Anderson's cluster bound for the quantum Blume–Capel model on the infinite face-centred cubic lattice

Each site is bonded to its twelve nearest neighbours. For spins 1, H = Σ J SᵢᶻSⱼᶻ + Σ D (Sᵢᶻ)² − Σ h Sᵢˣ. Enclose the ground-state energy per site, e₀, for
  (a) J = −1; D = 2; h = 9
  (b) J = −1; D = 2; h = 18
  (c) J = −1; D = 12; h = 9

Bounds are rounded outwards (lower ones down, upper ones up). Percentages come from the rounded numbers as printed.

(a) The lattice contains a tetrahedron, with bonds 1–2, 1–3, 1–4, 2–3, 2–4, 3–4. Let K be the same model on this cluster, with J = −4; D = 2; h = 9. Its couplings total ΣJ = −24, ΣD = 8, Σh = 36, which is what H has for 4 sites, counting half of each bond at a site. The lattice's symmetries reach every site and every bond, so all copies of K add up to a multiple of H. Hence e₀ is at least K's lowest level divided by that number of sites.

To avoid roots, write each coefficient as ψ times √2 for every site with Sᶻ = 0. No off-diagonal element is positive, so by Perron–Frobenius some ground state is nonnegative and has every symmetry. Up to the site permutations (1 2 3 4) and (1 2), and flipping all spins, the amplitudes (with their weights) are ψ₁ on ↑↑↑↑ (2), ψ₂ on ↑↑↑0 (16), ψ₃ on ↑↑↑↓ (8), ψ₄ on ↑↑00 (48), ψ₅ on ↑↑0↓ (48), ψ₆ on ↑↑↓↓ (6), ψ₇ on ↑000 (64), ψ₈ on ↑00↓ (48), ψ₉ on 0000 (16). The weight w counts the configurations that share an amplitude, times 2 for each site with Sᶻ = 0. K is symmetric for the squared norm Σ wψ², and ⟨K⟩ = Σ wψ(Kψ)/Σ wψ². On the amplitudes, K acts as
  (Kψ)₁ = −16ψ₁ − 36ψ₂
  (Kψ)₂ = −(9/2)ψ₁ − 6ψ₂ − (9/2)ψ₃ − 27ψ₄
  (Kψ)₃ = −9ψ₂ + 8ψ₃ − 27ψ₅
  (Kψ)₄ = −9ψ₂ − 9ψ₅ − 18ψ₇
  (Kψ)₅ = −(9/2)ψ₃ − 9ψ₄ + 10ψ₅ − (9/2)ψ₆ − 18ψ₈
  (Kψ)₆ = −36ψ₅ + 16ψ₆
  (Kψ)₇ = −(27/2)ψ₄ + 2ψ₇ − (27/2)ψ₈ − 9ψ₉
  (Kψ)₈ = −18ψ₅ − 18ψ₇ + 8ψ₈
  (Kψ)₉ = −36ψ₇
For any positive ψ, the lowest level is a weighted average of the entry-by-entry ratios Kψ/ψ, as the overlap of ψ with that nonnegative ground state shows. So the least ratio is a lower bound (Barta). ψ = (93, 47, 21, 30, 17, 13, 25, 18, 27) gives Kψ = (−3180, −1605, −714, −1026, −577, −404, −841, −612, −900), so e₀ ≥ (−171/5)/4 = −8.55.

For an upper bound, give every site the unnormalized amplitudes (3, 2√2, 1) on ↑, 0, ↓, with ⟨Sᶻ⟩ = 4/9, ⟨(Sᶻ)²⟩ = 5/9 and ⟨Sˣ⟩ = 8/9. With 6 bonds per site, e₀ ≤ −6·(4/9)·(4/9) + 2·(5/9) − 9·(8/9) = −218/27 ≤ −8.0740.

Hence −8.55 ≤ e₀ ≤ −8.0740, a gap of 5.1% of the trial energy's depth below the spectrum's mean (at 4/3).

(b) The lattice contains a tetrahedron, with bonds 1–2, 1–3, 1–4, 2–3, 2–4, 3–4. Let K be the same model on this cluster, with J = −2; D = 1; h = 9. Its couplings total ΣJ = −12, ΣD = 4, Σh = 36, which is what H has for 2 sites.

Now
  (Kψ)₁ = −8ψ₁ − 36ψ₂
  (Kψ)₂ = −(9/2)ψ₁ − 3ψ₂ − (9/2)ψ₃ − 27ψ₄
  (Kψ)₃ = −9ψ₂ + 4ψ₃ − 27ψ₅
  (Kψ)₄ = −9ψ₂ − 9ψ₅ − 18ψ₇
  (Kψ)₅ = −(9/2)ψ₃ − 9ψ₄ + 5ψ₅ − (9/2)ψ₆ − 18ψ₈
  (Kψ)₆ = −36ψ₅ + 8ψ₆
  (Kψ)₇ = −(27/2)ψ₄ + ψ₇ − (27/2)ψ₈ − 9ψ₉
  (Kψ)₈ = −18ψ₅ − 18ψ₇ + 4ψ₈
  (Kψ)₉ = −36ψ₇
ψ = (94, 69, 47, 57, 43, 37, 53, 45, 56) gives Kψ = (−3236, −4761/2, −1594, −1962, −1486, −1252, −1828, −1548, −1908), so e₀ ≥ (−1486/43)/2 = −743/43 ≥ −17.2791.

For an upper bound, give every site the unnormalized amplitudes (1, √2, 1) on ↑, 0, ↓, with ⟨Sᶻ⟩ = 0, ⟨(Sᶻ)²⟩ = 1/2 and ⟨Sˣ⟩ = 1. With 6 bonds per site, e₀ ≤ 2·(1/2) − 18 = −17.

Hence −17.2791 ≤ e₀ ≤ −17, a gap of 1.5% of the trial energy's depth below the spectrum's mean (at 4/3).

(c) The lattice contains a tetrahedron, with bonds 1–2, 1–3, 1–4, 2–3, 2–4, 3–4. Let K be the same model on this cluster, with J = −4; D = 12; h = 9. Its couplings total ΣJ = −24, ΣD = 48, Σh = 36, which is what H has for 4 sites.

Now
  (Kψ)₁ = 24ψ₁ − 36ψ₂
  (Kψ)₂ = −(9/2)ψ₁ + 24ψ₂ − (9/2)ψ₃ − 27ψ₄
  (Kψ)₃ = −9ψ₂ + 48ψ₃ − 27ψ₅
  (Kψ)₄ = −9ψ₂ + 20ψ₄ − 9ψ₅ − 18ψ₇
  (Kψ)₅ = −(9/2)ψ₃ − 9ψ₄ + 40ψ₅ − (9/2)ψ₆ − 18ψ₈
  (Kψ)₆ = −36ψ₅ + 56ψ₆
  (Kψ)₇ = −(27/2)ψ₄ + 12ψ₇ − (27/2)ψ₈ − 9ψ₉
  (Kψ)₈ = −18ψ₅ − 18ψ₇ + 28ψ₈
  (Kψ)₉ = −36ψ₇
ψ = (15, 17, 7, 23, 10, 5, 37, 18, 68) gives Kψ = (−252, −312, −87, −449, −185, −80, −1443/2, −342, −1332), so e₀ ≥ (−333/17)/4 = −333/68 ≥ −4.8971.

For an upper bound, give every site the unnormalized amplitudes (1, 2√2, 1) on ↑, 0, ↓, with ⟨Sᶻ⟩ = 0, ⟨(Sᶻ)²⟩ = 1/5 and ⟨Sˣ⟩ = 4/5. With 6 bonds per site, e₀ ≤ 12·(1/5) − 9·(4/5) = −24/5 = −4.8.

Hence −4.8971 ≤ e₀ ≤ −4.8, a gap of 0.76% of the trial energy's depth below the spectrum's mean (at 8).